An off-centre donor in a parabolic wire

The confinement has ω_x = 2 and ω_y = 2. In effective atomic units and without spin, H = ½p² + 2(x − 0.5)² + 2y² − 1/r. Enclose E, the lowest level with even parity under y → −y and even parity under z → −z, in the 3D continuum.

Bounds, including intermediate ones, are rounded outwards (lower ones down, upper ones up). Gaps and percentages come from the printed numbers.

Expanded, H = H₀ − 1/r with H₀ = ½p² + 2ρ² − 2x + 0.5, where ρ² = x² + y². Its normal modes have Ω = 2 along x; Ω = 2 along y, and motion along z is free. So its spectrum in the sector starts at E₀ = 2.

Dropping the harmonic terms leaves the Coulomb level n = 1, so E ≥ −1/2. Giving 0.285p² to the attraction puts its level n = 1 at −0.5/0.57. Then H₀ − 0.285p² starts at 2·√0.43 ≥ 1.311. Together, E ≥ 0.433. From above, the trial function e^(−λr) with nℓ, abs(m) = 1s, 0 has ⟨H⟩ = 0.5λ² − λ + 0.5 + 4/λ², and λ = 2 gives E ≤ 1.5.

To prove E ≥ ε, show that H − ε has no negative eigenvalue. For a share t of the kinetic energy, write H − ε = [t(p² + λ²)/2 − 1/r] + W. The bracket is diagonal in the Sturmians, which are Coulomb functions with the common exponent λ and ⟨1/r⟩ = 1. Its entries are tλn − 1, with n = radial nodes + ℓ + 1, so only the first few are negative. If W ≥ 0, then W ≥ WP(PWP)⁻¹PW for any projector P (Aronszajn), and with P on a few Sturmians that leaves a finite matrix. For one function φ, with w = ⟨s, Wφ⟩ on each Sturmian s, the determinant changes sign, so that one negative eigenvalue is lifted, if ⟨φ, Wφ⟩ + Σw²/(tλn − 1) < 0. Sturmians left out of a table have w = 0.

Take t = 0.3, λ = 2.5 and ε = 0.73. Then H₀ − 0.15p² starts at 2·√0.7 ≥ 1.6733. That is at least ε + tλ²/2 = 1.6675, so W ≥ 0. For the single Sturmian φ with nℓ, abs(m) = 1s, 0,
  Wφ = [1.75/r − 3.355 + 2ρ² − 2x]φ.
The table has each operator's element between s and φ at λ = 1. By scaling, w is their sum with the weights −3.355/2.5 = −1.342, 2/2.5³ = 0.128 and −2/2.5² = −0.32, plus 1.75 for s = φ.
s (nℓ, abs(m)) | overlap | ρ² | x | w | tλn − 1 | w²/(tλn − 1)
1s, 0 | 1 | 2 | 0 | 0.6640 | −0.25 | −1.764
2s, 0 | −√2/2 | −3√2 | 0 | 0.4059 | 0.5 | 0.3295
2p, 1 | 0 | 0 | −√2 | 0.4525 | 0.5 | 0.4095
3s, 0 | 0 | 2√3 | 0 | 0.4434 | 1.25 | 0.1573
3p, 1 | 0 | 0 | √2/2 | −0.2263 | 1.25 | 0.04097
3d, 0 | 0 | −√6 | 0 | −0.3135 | 1.25 | 0.07863
4s, 0 | 0 | −1 | 0 | −0.1280 | 2 | 0.008192
4d, 0 | 0 | 1 | 0 | 0.1280 | 2 | 0.008192
The last column and ⟨φ, Wφ⟩ = 0.6640 add up to −0.068 < 0. That lifts the bracket's only negative entry, so E ≥ 0.73.

A mixture φ = Σ c·s does better, at t = 0.43, λ = 1.8 and ε = 0.78. Then H₀ − 0.215p² starts at 2·√0.57 ≥ 1.5099. That covers ε + tλ²/2 = 1.4766. With ⟨X⟩ for ⟨s, Xφ⟩ at λ = 1.8,
  w = ⟨s, Wφ⟩ = 1.026·n·c − 1.9⟨1⟩ + 2⟨ρ²⟩ − 2⟨x⟩.
s (nℓ, abs(m)) | c | ⟨1⟩ | ⟨ρ²⟩ | ⟨x⟩ | w | tλn − 1 | w²/(tλn − 1)
1s, 0 | 15 | 7.548 | 3.689 | 0.4365 | 7.554 | −0.226 | −252.5
2s, 0 | 2 | −3.6703 | −6.1110 | −0.92593 | 0.7074 | 0.548 | 0.91
2p, 1 | −1 | −1.1111 | −2.0576 | −4.6954 | 5.335 | 0.548 | 51.94
3s, 0 | 0 | −1.3608 | 2.1896 | 0.75602 | 5.453 | 1.322 | 22.49
3p, 1 | 0 | 0.55556 | 3.0864 | 0.80451 | 3.508 | 1.322 | 9.309
3d, 2 | 0 | 0 | 0 | 0.9259 | −1.852 | 1.322 | 2.594
3d, 0 | 0 | 0 | −3.330 | −0.5346 | −5.591 | 1.322 | 23.65
4s, 0 | 0 | 0 | 1.793 | −0.2182 | 4.022 | 2.096 | 7.718
4p, 1 | 0 | 0 | −1.952 | 0.9760 | −5.856 | 2.096 | 16.36
4d, 2 | 0 | 0 | 0 | −0.3780 | 0.7560 | 2.096 | 0.27
4d, 0 | 0 | 0 | −0.3379 | 0.2182 | −1.112 | 2.096 | 0.59
4f, 1 | 0 | 0 | 1.063 | 0 | 2.126 | 2.096 | 2.156
5s, 0 | 0 | 0 | −1.084 | 0 | −2.168 | 2.87 | 1.638
5p, 1 | 0 | 0 | 0.4601 | 0 | 0.9202 | 2.87 | 0.30
5d, 0 | 0 | 0 | 0.9073 | 0 | 1.815 | 2.87 | 1.148
5f, 1 | 0 | 0 | −0.3757 | 0 | −0.7514 | 2.87 | 0.20
Here Σ cw = 109.4 and the last column sums to −111.2. Their total is negative, so E ≥ 0.78.

Now P takes all Sturmians with n ≤ N. The upper bound is Rayleigh–Ritz's in the same shells, with its own λ, and both are checked in interval arithmetic.
N | functions | λ | t | lower | upper | gap/binding | seconds, given λ
1 | 1 | 2.5 | 0.3 | 0.73 | 1.50 | 0.70 | 0.01
2 | 3 | 3 | 0.22 | 0.77 | 1.10 | 0.30 | 0.01
3 | 7 | 2.5 | 0.275 | 0.838 | 0.976 | 0.12 | 0.02
5 | 22 | 2.5 | 0.266 | 0.877 | 0.905 | 0.025 | 0.02
7 | 50 | 4 | 0.122 | 0.8894 | 0.8949 | 0.0050 | 0.03
10 | 125 | 4 | 0.122 | 0.89253 | 0.89298 | 4.1e-4 | 0.1
14 | 308 | 4 | 0.122 | 0.892817 | 0.8928400 | 2.1e-5 | 0.5
17 | 525 | 4 | 0.122 | 0.8928309 | 0.8928346 | 3.3e-6 | 2
λ and t are only roughly tuned in each row, so a row can do worse than an earlier bound. The binding energy obeys 1.1071654 ≤ E₀ − E ≤ 1.1071691, and relative gaps use its lower end. The earlier lower bounds fall short of the best upper one by 126% (free atom), 42% (shared kinetic energy), 15% (one-function projection) and 10% (mixture). For a host like InAs (mass 0.023, permittivity 15) the energy unit is 2.78 meV, so this level lies about 3.08 meV below E₀.

Keeping only the lowest angular momenta, at N = 14 and the same λ, with t searched afresh:
max ℓ | its weight in ψ at N = 17 (uncertified) | lower | upper
0 | 0.8404 | 0.68 | 1.33
1 | 0.1098 | 0.825 | 1.01
2 | 0.0369 | 0.865 | 0.936
3 | 0.0088 | 0.882 | 0.907
4 | 0.0026 | 0.8873 | 0.8997

The best Ritz function's moments (uncertified), with the first trial's in brackets, are ⟨1/r⟩ ≈ 1.51 (2.00), ⟨x²⟩ ≈ 0.337 (0.250), ⟨y²⟩ ≈ 0.205 (0.250), ⟨z²⟩ ≈ 0.541 (0.250) and ⟨x⟩ ≈ 0.341 (0).

Varying the offset, which leaves E₀ the same:
offset | binding at least | at most
0.05 | 1.2789 | 1.2790
0.3 | 1.2149 | 1.2150
0.5 | 1.1071 | 1.1072
0.65 | 1.0040 | 1.0042

The sector's lowest level of H + gx is concave in g, and its slope is the mean ⟨x⟩. So the chords between lower bounds at ±g and E ≤ 0.8928346 enclose that mean.
g | lower at g | lower at −g | mean ≥ | ≤
0.6 | 1.0628657 | 0.6508937 | 0.28 | 0.41
0.06 | 0.9129191 | 0.8720255 | 0.334 | 0.347
0.006 | 0.8948718 | 0.8907825 | 0.3395 | 0.3421